Free energy of a mixed-spin Heisenberg cluster of six sites

Quantum spins a, d, e of size 1/2 and b, c, f of size 5/2 have H = ΣJ S·S′ = a·c + b·c + b·d + b·e + c·f + d·f + e·f. With ħ and Boltzmann's constant 1, bound F = −T ln Z at T = 5.

Bounds are rounded outwards (lower ones down, upper ones up), and the gaps between them come from the printed numbers.

There are 2³ × 6³ = 1728 states. With X = S(S + 1) = 3/4 and 35/4, the means mₙ of Hⁿ over them are m₁ = 0, m₂ = ΣJ²XX′/3 = (5×(3/4)×(35/4) + 2×(35/4)²)/3 = 2975/48 and, with no triangles, m₃ = −ΣJ³XX′/6 = −(5×(3/4)×(35/4) + 2×(35/4)²)/6 = −2975/96. Exact integer traces give the next ones as 24044825/2304, −39181975/2304.

Adding angular momenta, c·(a + b + f) ≥ −65/4, d·(b + f) ≥ −3 and e·(b + f) ≥ −3, so H ≥ −89/4. Parallel spins give the ceiling 75/4.

Z/1728 is the mean over the spectrum of φ(x) = exp(−(1/5)x), whose derivatives alternate in sign. A Gauss, Radau or Lobatto rule replaces the spectrum by a few weighted nodes with the same first K moments. It fixes none, one or both of those two ends as nodes, and the others are the roots of an orthogonal polynomial. By Hermite's remainder it overestimates Z if it has a node at −89/4, and otherwise underestimates it.
K = 2: Radau gives 0.11126 φ(−89/4) + 0.8887 φ(2.786) ≈ 9.527 + 0.509, so F ≥ −48.805.
   Radau gives (675/794) φ(−119/36) + (119/794) φ(75/4) ≈ 1.6466 + 0.0035, so F ≤ −39.777.
K = 3: Lobatto gives 0.05856 φ(−89/4) + 0.8483 φ(−357/682) + 0.09317 φ(75/4) ≈ 5.014 + 0.942 + 0.002, so F ≥ −46.198.
   Gauss, from the roots of 48x² + 24x − 2975, gives 0.48413 φ((−3 − √8934)/12) + 0.5159 φ((−3 + √8934)/12) ≈ 2.4594 + 0.1122, so F ≤ −41.996.
K = 4: Radau, from the roots of x² − 5.0974x − 46.387, gives 0.027739 φ(−89/4) + 0.61407 φ(−4.7234) + 0.3582 φ(9.821) ≈ 2.3752 + 1.5794 + 0.0502, so F ≥ −44.212.
   Radau, from the roots of 234192x² + 1676256x − 9361135, gives 0.30487 φ(−10.844) + 0.6458 φ(3.686) + 0.04937 φ(75/4) ≈ 2.667 + 0.309 + 0.001, so F ≤ −42.728.
K = 5: Lobatto, from the roots of x² + 1.57594x − 42.8938, gives 0.017026 φ(−89/4) + 0.438820 φ(−7.38454) + 0.5087 φ(5.809) + 0.03543 φ(75/4) ≈ 1.4579 + 1.9218 + 0.1592 + 0.0008, so F ≥ −43.594.
   Gauss, from the roots of x³ + 1.49977x² − 167.631x − 61.9649, gives 0.167922 φ(−13.5412) + 0.63013 φ(−0.36873) + 0.2019 φ(12.41) ≈ 2.5193 + 0.6784 + 0.0169, so F ≤ −43.112.
K = 6: Radau, from the roots of x³ − 6.1296x² − 128.74x + 291.94, gives 0.010920 φ(−89/4) + 0.28684 φ(−9.884) + 0.56750 φ(2.127) + 0.13474 φ(13.89) ≈ 0.935 + 2.071 + 0.371 + 0.008, so F ≥ −43.371.
   Radau, from the roots of x³ + 10.621x² − 102.34x − 426.57, gives 0.099674 φ(−15.457) + 0.5281 φ(−3.365) + 0.3471 φ(8.201) + 0.02515 φ(75/4) ≈ 2.194 + 1.035 + 0.067 + 0.001, so F ≤ −43.238.

Twenty traces took 1 s. Gaps are relative to −T ln 1728 − F, which is 6.02 at the last row's midpoint, and K = 11 is skipped.
K | F ≥ | F ≤ | gap
6 | −43.371 | −43.238 | 2.2%
7 | −43.313 | −43.280 | 0.55%
8 | −43.3001 | −43.2926 | 0.12%
9 | −43.2969 | −43.2953 | 0.027%
10 | −43.29636 | −43.29609 | 0.0045%
12 | −43.2962307 | −43.2962239 | 0.00011%
13 | −43.29622778 | −43.29622680 | 1.6×10⁻⁵%
For the lower bound at K = 6, the bond-by-bond floor −105/4 gives −43.441, and the floor −22.22 from a certified diagonalization gives −43.371.

The susceptibility has χT = tr M²e^(−H/T)/Z, with M = ΣSᶻ. The same rules bound that trace, on the spectrum weighted by M², and it is divided by the opposite bound on Z. The mean of M² over all states is ΣX/3 = 19/2, that of M²H is (2/9)ΣJXX′ = 2975/72, and higher powers of H give 636685/864, 2535995/384, 1831963105/13824. With K = 12:
T | F ≥ | F ≤ | χT ≥ | χT ≤
20 | −150.652 | −150.651 | 7.631 | 7.632
10 | −77.651 | −77.650 | 6.173 | 6.174
5 | −43.297 | −43.296 | 4.316 | 4.317
5/2 | −29.195 | −29.190 | 2.83 | 2.85
5/4 | −24.66 | −24.50 | 1.79 | 2.53